The vorticity at which a superconducting ring nucleates in a non-uniform field

The linearized Ginzburg–Landau operator H = (−i∇ − A)² acts on the continuum ring 2/3 < r < 1, with ψ = 0 at r = 2/3 and ∂ψ/∂r = −½ψ at r = 1. The field is B = −2 + 4r², in the hole too, plus a line of 2/3 flux quanta at the centre, so A_φ = (2/3)/r − r + r³. Which angular factor e^(imφ) has the lowest level E, and what is E?

Bounds are rounded outwards (lower ones down, upper ones up). Gaps come from the printed numbers.

The enclosed flux is Φ = 2/3 − r² + r⁴ quanta, and sector m has the potential (m − Φ)²/r². Since 5/12 ≤ Φ ≤ 2/3, any m < 0 or m > 1 has a higher potential everywhere than the nearer of those two, and can't be lowest. Put r = 2/3 + (1/3)x and call the radial function f(x). For f > 0 obeying the boundary conditions, a sector's lowest level lies within the range of Hf/f (Barta). When its numerator and denominator are expanded in x^j(1 − x)^(n − j), with n the larger degree, Hf/f is a weighted mean of the ratios of their coefficients. Numerical solutions suggest separating the sectors at 22.22.

m = 1: Hf = [−(26244 + 26244x + 6561x²)f″ − (13122 + 6561x)f′ + (2209 + 376x − 1394x² − 872x³ + 67x⁴ + 232x⁵ + 94x⁶ + 16x⁷ + x⁸)f]/(2916 + 2916x + 729x²), with f′(1) = −(1/6)f(1).
  f = x(288 − 72x − 90x² + 17x³ + 9x⁴ − 2x⁵), f′ = 288 − 144x − 270x² + 68x³ + 45x⁴ − 12x⁵,
  Hf/f = (18587088 + 14199732x − 6282936x² − 5671417x³ + 489692x⁴ + 588132x⁵ − 23784x⁶ − 26961x⁷ − 3033x⁸ + 2040x⁹ + 564x¹⁰ − 27x¹¹ − 23x¹² − 2x¹³)/(839808 + 629856x − 262440x² − 265356x³ + 10206x⁴ + 32805x⁵ + 729x⁶ − 1458x⁷).
The ratios are 18587088/839808 ≈ 22.133, 255831876/11547360 ≈ 22.155, 1613906712/72800856 ≈ 22.169, 6178305767/278603388 ≈ 22.176, 16011923002/721953486 ≈ 22.179, 29663546751/1337492655 ≈ 22.178, 40410002016/1822139145 ≈ 22.177, 40979689749/1847904921 ≈ 22.176, 30929828805/1394691453 ≈ 22.177, 17155889262/773497431 ≈ 22.180, 6795269982/306298827 ≈ 22.185, 1819376235/81979695 ≈ 22.193, 294981102/13286025 ≈ 22.202, 21859065/984150 ≈ 22.211, all below 22.22.

m = 0: Hf = [−(26244 + 26244x + 6561x²)f″ − (13122 + 6561x)f′ + (1156 − 272x + 1036x² + 424x³ + 229x⁴ + 232x⁵ + 94x⁶ + 16x⁷ + x⁸)f]/(2916 + 2916x + 729x²).
  f = x(1376 − 344x − 442x² + 90x³ + 45x⁴ − 11x⁵), f′ = 1376 − 688x − 1326x² + 360x³ + 225x⁴ − 66x⁵,
  Hf/f = (89245616 + 66911340x − 29579230x² − 26908066x³ + 1884323x⁴ + 2719488x⁵ + 36090x⁶ − 84570x⁷ − 19155x⁸ + 8965x⁹ + 2676x¹⁰ − 224x¹¹ − 131x¹² − 11x¹³)/(4012416 + 3009312x − 1288872x² − 1277208x³ + 71442x⁴ + 164754x⁵ + 729x⁶ − 8019x⁷).
The ratios are 89245616/4012416 ≈ 22.242, 1227104348/55170720 ≈ 22.242, 7734514898/347791320 ≈ 22.239, 29588115020/1330710768 ≈ 22.235, 76637056253/3447337482 ≈ 22.231, 141908463567/6384258324 ≈ 22.228, 193238772138/8693978913 ≈ 22.227, 195889853952/8812848924 ≈ 22.228, 147796399521/6648234327 ≈ 22.231, 81947585628/3685385142 ≈ 22.236, 32445193302/1458763263 ≈ 22.242, 8682926544/390300768 ≈ 22.247, 1407084453/63241479 ≈ 22.249, 104217111/4684554 ≈ 22.247, all above 22.22.

So the ground state has m = 1. Polynomials fitted to flatten Hf/f about the numerical energies, checked exactly, for it and for m = 0, which lies about 0.0511 higher:
degree | E ≥ | E ≤ | m = 0 level ≥ | ≤ | E's gap/splitting | seconds
3 | 15 | 29 | 15 | 29 | 270 | 0.01
4 | 21.89 | 22.82 | 21.94 | 22.83 | 18 | 0.02
6 | 22.1842 | 22.1917 | 22.2367 | 22.2413 | 0.15 | 0.03
8 | 22.1879607 | 22.1879669 | 22.2390172 | 22.2390202 | 1.2e-4 | 0.03
11 | 22.1879637572 | 22.1879637654 | 22.239018665 | 22.239018682 | 1.6e-7 | 0.05

The candidate sectors' lowest levels are about 22.23902 (m = 0) and 22.18796 (m = 1).

The lowest sector as B is scaled, with the flux line fixed:
factor | m | lower | upper
0.3 | 1 | 22.0719 | 22.0720
0.55 | 1 | 22.1096 | 22.1097
0.85 | 1 | 22.1603 | 22.1604
1 | 1 | 22.1879 | 22.1880
1.1 | 1 | 22.2071 | 22.2072